Four electrons in a tilted box with a barrier, in one dimension

Four electrons (ħ = m = 1) move in the continuum between hard walls at x = ±4, in the potential v(x) = 0.1x + 0.5χ[0.25, 0.75], where χ is 1 on its interval and 0 elsewhere. They have the softened Coulomb repulsion w(r) = 1/√(r² + 1). E is the lowest singlet, and E′ the lowest triplet.

Bounds, including those on w, one-electron levels and Onsager's cost, are rounded outwards (lower ones down, upper ones up). Tabulated gaps and the percentage recovered come from the printed numbers.

The lowest one-electron levels are:
orbital | free wavenumber | energy to first order in v | certified at least
1 | (1/8)π | 0.077 + 0.060 | 0.018
2 | (1/4)π | 0.308 + 0.010 | 0.383
3 | (3/8)π | 0.694 + 0.043 | 0.716
4 | (1/2)π | 1.234 + 0.031 | 1.300
5 | (5/8)π | 1.928 + 0.021 | 1.940
Dropping w gives E ≥ 2 × 0.018 + 2 × 0.383 = 0.802, and w ≥ w(8) ≥ 0.124 for each of six pairs raises that to 1.546.

Onsager: w is positive definite, so the four electrons with countercharges 1, 1.1, 1 and 0.8 at −2.75, −1.5, 1 and 2.5 have energy ≥ 0, self-terms included. In place of their repulsion, v gains w(|x + 2.75|) + 1.1w(|x + 1.5|) + w(|x − 1|) + 0.8w(|x − 2.5|), at a cost of ½(4 + 1² + 1.1² + 1² + 0.8²)w(0) + 1.1w(1.25) + 0.8w(1.5) + 1.1w(2.5) + w(3.75) + 0.88w(4) + 0.8w(5.25) ≤ 6.086. The new levels give E ≥ 2 × 2.137 + 2 × 2.341 − 6.086 = 2.870, recovering 77% of w's effect (about 2.69).

A preliminary trial state gives E ≤ 3.5. Bazley's inequality w ≥ P[P(w + c)⁻¹P]⁻¹P − c holds for any projection P and shift c > 0. If P keeps the orbital products with energy under the cutoff 3.5 + 6c, all others stay at or above 3.5, and a finite matrix gives the bound. Projected singly, the pairs in the orbitals (1,1,2,2), even or odd under exchange, would trade means for harmonic means:
pair | number | ⟨w⟩ | 1/⟨1/(w + 0.2)⟩ − 0.2
(1,1) even | 1 | 0.695 | 0.630
(1,2) odd | 3 | 0.452 − 0.090 ≈ 0.362 | 0.330
(1,2) even | 1 | 0.452 + 0.090 ≈ 0.542 | 0.449
(2,2) even | 1 | 0.571 | 0.467
First order is about 0.802 + 0.695 + 3 × 0.362 + 0.542 + 0.571 ≈ 3.696. The cutoff 4.7 keeps 56 singlets and gives 3.484. The best trial state's main configurations in the first eight orbitals have these uncertified weights.
orbitals | energy | in that matrix's lowest state | in the best trial state
(1,1,2,2) | 2 × 0.018 + 2 × 0.383 = 0.802 | 0.7798 | 0.7798
(1,1,2,3) | 2 × 0.018 + 0.383 + 0.716 = 1.135 | 0.1232 | 0.1231
(1,2,2,3) | 0.018 + 2 × 0.383 + 0.716 = 1.500 | 0.0482 | 0.0473
(1,1,2,4) | 2 × 0.018 + 0.383 + 1.300 = 1.719 | 0.0314 | 0.0313
(1,2,3,3) | 0.018 + 0.383 + 2 × 0.716 = 1.833 | 0.0027 | 0.0028
(1,2,2,5) | 0.018 + 2 × 0.383 + 1.940 = 2.724 | 0.0018 | 0.0018
(2,2,3,3) | 2 × 0.383 + 2 × 0.716 = 2.198 | 0.0016 | 0.0017
all others | – | 0.0113 | 0.0122

Rayleigh–Ritz gives upper bounds, and gaps are relative to w's effect, 2.69.
c | cutoff | states | lower | upper | gap | time
0.2 | 4.7 | 56 | 3.4849 | 3.4913 | 0.24% | 50 ms
0.7 | 7.7 | 169 | 3.48951 | 3.49025 | 0.028% | 70 ms
1.5 | 12.5 | 490 | 3.490041 | 3.490128 | 0.0032% | 0.20 s
3 | 21.5 | 1583 | 3.490104 | 3.490116 | 0.00045% | 2.6 s
At the fixed cutoff 12.5, c = 0.075 gives 3.489874, c = 0.75 gives 3.489998, c = 1.5 gives 3.490041 and c = 1.65 gives only the omitted states' 12.5 − 6 × 1.65 = 2.6. Altogether 3.490104 ≤ E ≤ 3.490116. Even without w, the enclosures of the orbital energies would leave a gap of 9.6×10⁻⁶.

The same method encloses the other states.
state | bound without w | main orbitals and weight | lower | upper | minus E
lowest triplet | 1.135 | (1,1,2,3), 87% | 3.784519 | 3.784559 | [0.294403, 0.294455]
lowest quintet | 2.417 | (1,2,3,4), 96% | 4.737669 | 4.737685 | [1.247553, 1.247581]
The ratio of the quintet's excitation energy to the triplet's lies in [4.23682, 4.23767].

Other repulsions give:
w | E | E′ − E
0.1/√(r² + 1) | [1.08916, 1.08919] | [0.32313, 0.32317]
0.25/√(r² + 1) | [1.50850, 1.50853] | [0.31273, 0.31280]
0.5/√(r² + 1) | [2.18682, 2.18685] | [0.30299, 0.30309]
1.5/√(r² + 1) | [4.74514, 4.74525] | [0.28640, 0.28689]